Boundary terms in a cluster bound for the Kondo lattice model on the triangular lattice at n = 5/4

Spin-½ electrons move on an infinite two-dimensional lattice. Each site i also has a localized spin ½, labelled i′. The bond vectors, in the lattice basis, are (1,0), (0,1), (1,1). Each site has six bonds.

  H = −Σ_bonds t T_ij + Σ_sites J_K S_i·S_i′,

with T_ij = Σ_σ (c†_iσ c_jσ + h.c.), n_i = n_i↑ + n_i↓ and S_i the spin at i. Here t = 1 and J_K = 1. There are n = 5/4 electrons per site, and e is the ground-state energy per site.

Take the cluster 00 01 10 11, with sites numbered 1 to 4 in that order. Sites are named by position, so 10 is the site at (1,0). Which equalities between the means of equivalent operators raise its lower bound on e most, starting from equal weights?

Bounds are rounded outwards (lower ones down, upper ones up). Gaps and percentages come from the printed numbers.

Averaging a ground state over the lattice's symmetries keeps its energy and gives equivalent terms equal means. So if a cluster operator h has the same total coefficient, for each type of term, as one cell of H − μ Σ n_i, then e − 1.25μ = ⟨h⟩, which is at least the lowest level λ of h over all sectors of particle number and Sᶻ. Each bound has its own best μ, and a cluster's means refer to a mixture of the lowest states of h with the right density. The cluster has the bonds 12 13 14 24 34. Equal weights give
  h = −0.6(T_12 + T_13 + T_14 + T_24 + T_34) + 0.25(S_1·S_1′ + S_2·S_2′ + S_3·S_3′ + S_4·S_4′) − μ[0.25(n_1 + n_2 + n_3 + n_4)],
and e ≥ −2.6332 at μ ≈ 2.17. The largest sector has 346 states. Some of the means that should agree are (uncertified)
  S_1·S_1′ −0.304, S_2·S_2′ −0.087;
  T_12 0.946, T_14 0.279;
  n_1 1.122, n_2 1.378.

Upper bounds come from trial states. Uncorrelated sites, filled at random so as to minimize just the on-site terms, have energy −0.5625. A Fermi sea among frozen local spins (hardly any net spin) gives e ≤ −1.6848. Separate strips holding 2/3 of the bonds, in matrix-product states of bond dimension 50, give e ≤ −1.4734. A gap is the distance from a lower bound to −1.6848, relative to the energy −0.5625 + 1.6848 = 1.1223 gained over the uncorrelated sites.

If operators F and G are equivalent in the lattice, a multiple of F − G may be added to h, and the best one forces ⟨F⟩ = ⟨G⟩. Below, operators are averaged over the permutations generated by (2 3) and (1 4). We write d_i = n_i↑ n_i↓, X_ij = Σ_σ (c†_iσ c_jσ + h.c.) n_i,−σ, Y_ij = Σ_σ (c†_iσ c_jσ + h.c.)(n_i,−σ − n_j,−σ)² and S_ij = ½ c†_i σ c_j + h.c. (σ being the Pauli matrices). For the five types of operator whose means disagree most, among simple ones on up to three orbitals, imposing just the most violated relation gives
  n_1 T_24 − n_2 T_14, with mean 0.835: e ≥ −2.5730;
  T_12 − T_14, with mean 0.667: e ≥ −2.5423;
  Y_12 − Y_14, with mean 0.536: e ≥ −2.5518;
  S_1′·S_14 − S_1′·S_12, with mean 0.433: e ≥ −2.5435;
  n_1 S_2·S_2′ − n_2 S_1·S_1′, with mean 0.313: e ≥ −2.5763.
Each step below makes such trials and keeps the best, reoptimizing all coefficients. An arrow is a translation, and ~ another symmetry.
step | F | G | their sites | ⟨F⟩, ⟨G⟩ before | both after | lower bound | its rise as a share of the starting gap
1 | T_12 | T_14 | 00 01 ~ 00 11 | 0.946, 0.279 | 0.776 | −2.5423 | 10%
2 | n_1 n_2 | n_1 n_4 | 00 01 ~ 00 11 | 1.410, 0.934 | 1.469 | −2.4269 | 12%
3 | S_1′·S_14 | S_2′·S_12 | 00 11 ~ 01 00 | 0.424, 0.123 | 0.111 | −2.4152 | 1.2%
4 | X_21 | X_14 | 01 00 ~ 00 11 | 0.522, 0.335 | 0.501 | −2.3850 | 3.2%
5 | n_1 S_4·S_4′ | n_1 S_2·S_2′ | 00 11 ~ 00 01 | −0.232, −0.361 | −0.220 | −2.3730 | 1.3%
6 | d_1 S_1′·S_2′ | d_1 S_1′·S_4′ | 00 01 ~ 00 11 | 0.001, −0.179 | −0.050 | −2.3666 | 0.7%
7 | n_2 T_14 | n_1 T_24 | 01 00 11 ~ 00 01 11 | 0.831, 0.737 | 0.767 | −2.3549 | 1.2%
8 | S_2′·S_14 | S_1′·S_24 | 01 00 11 ~ 00 01 11 | 0.001, −0.052 | −0.063 | −2.3522 | 0.3%
9 | S_1′·S_12 | S_1′·S_14 | 00 01 ~ 00 11 | 0.132, 0.085 | 0.098 | −2.3504 | 0.2%

At step 4 the largest mismatch, 0.591 between n_1 S_2′·S_4′ and n_2 S_1′·S_4′, would have gained 0.0039, against 0.0302 for the one kept. Steps 2, 3, 4, 5, 6, 7, 8 and 9 bring in operators that h did not contain. Rounded to three decimals, the final certificate, at μ = 2.521, adds to h
  0.583(T_12 − T_14) + 0.331(n_1 n_2 − n_1 n_4) + 0.586(S_1′·S_14 − S_2′·S_12) + 0.198(X_21 − X_14) + 0.262(n_1 S_4·S_4′ − n_1 S_2·S_2′) + 0.032(d_1 S_1′·S_2′ − d_1 S_1′·S_4′) + 0.219(n_2 T_14 − n_1 T_24) + 0.082(S_2′·S_14 − S_1′·S_24) + 0.085(S_1′·S_12 − S_1′·S_14).
With 0, 1, 2, … electrons the lowest levels are about 0.00, −2.63, −4.87, −5.24, −5.501, −5.502, −5.502, −5.45, −5.07. The proved minimum gives e ≥ −5.5020 + 2.521 × 1.25 ≥ −2.3508. A separate certificate, not shown, has less rounded coefficients, and its own minimum over all particle numbers gives −2.3504.

Optimizing the weights of H's terms imposes 3 relations and gives −2.4439. Whole families (on any orbitals, primed or not), with P_ij = c†_i↑ c†_i↓ c_j↓ c_j↑ + h.c. and R_kij = c†_k↑ c†_k↓ (c_i↓ c_j↑ + c_j↓ c_i↑) + h.c., add to that:
family | more relations | lower bound | share of that gap closed
+ S_k·S_ij | 4 | −2.3417 | 13%
+ n_k S_i·S_j | 10 | −2.3631 | 11%
+ d_k S_i·S_j | 10 | −2.3661 | 10%
+ S_i·S_j | 4 | −2.3831 | 8.0%
+ X_ij | 2 | −2.4108 | 4.4%
+ Y_ij | 1 | −2.4141 | 3.9%
+ n_i d_j | 2 | −2.4163 | 3.6%
+ P_ij | 1 | −2.4176 | 3.5%
+ d_i d_j | 1 | −2.4195 | 3.2%
+ n_i n_j | 1 | −2.4237 | 2.7%
+ d_k T_ij | 1 | −2.4393 | 0.6%
+ the families on up to two orbitals together | 13 | −2.3718 | 9.5%
+ the families on up to three orbitals together | 40 | −2.3309 | 15%
The first eight families' largest mismatches at the optimized weights are S_1′·S_14 0.434 against S_1′·S_12 0.099; n_1 S_1′·S_2 −0.017 against n_1 S_1′·S_4 −0.293; d_1 S_1′·S_2 −0.017 against d_1 S_1′·S_4 −0.131; S_1′·S_2 0.001 against S_1·S_4′ −0.160; X_14 0.645 against X_12 0.466; Y_12 0.365 against Y_14 0.173; n_2 d_1 0.359 against n_1 d_4 0.281; P_12 0.058 against P_14 −0.025.
The families d_i, n_k T_ij and R_kij, with three relations in all, gain next to nothing alone and have no row. The last row took 2 s from a warm start, and the nine chosen relations reach 94% of its gain over their starting point.

The gap 0.6461 of the best bound splits among the terms of H by the difference of their uncertified means:
term | coefficient per site | mean in the bound | in the best trial state | part of the gap
S_i·S_i′ | 1 | −0.1420 | −0.0311 | 0.111
T_ij | −3 | 0.7296 | 0.5513 | 0.535

Result: −2.3309 ≤ e ≤ −1.6848, a gap of 58%. The lower bound comes from adding the families on up to three orbitals together, by a separate certificate that is not shown.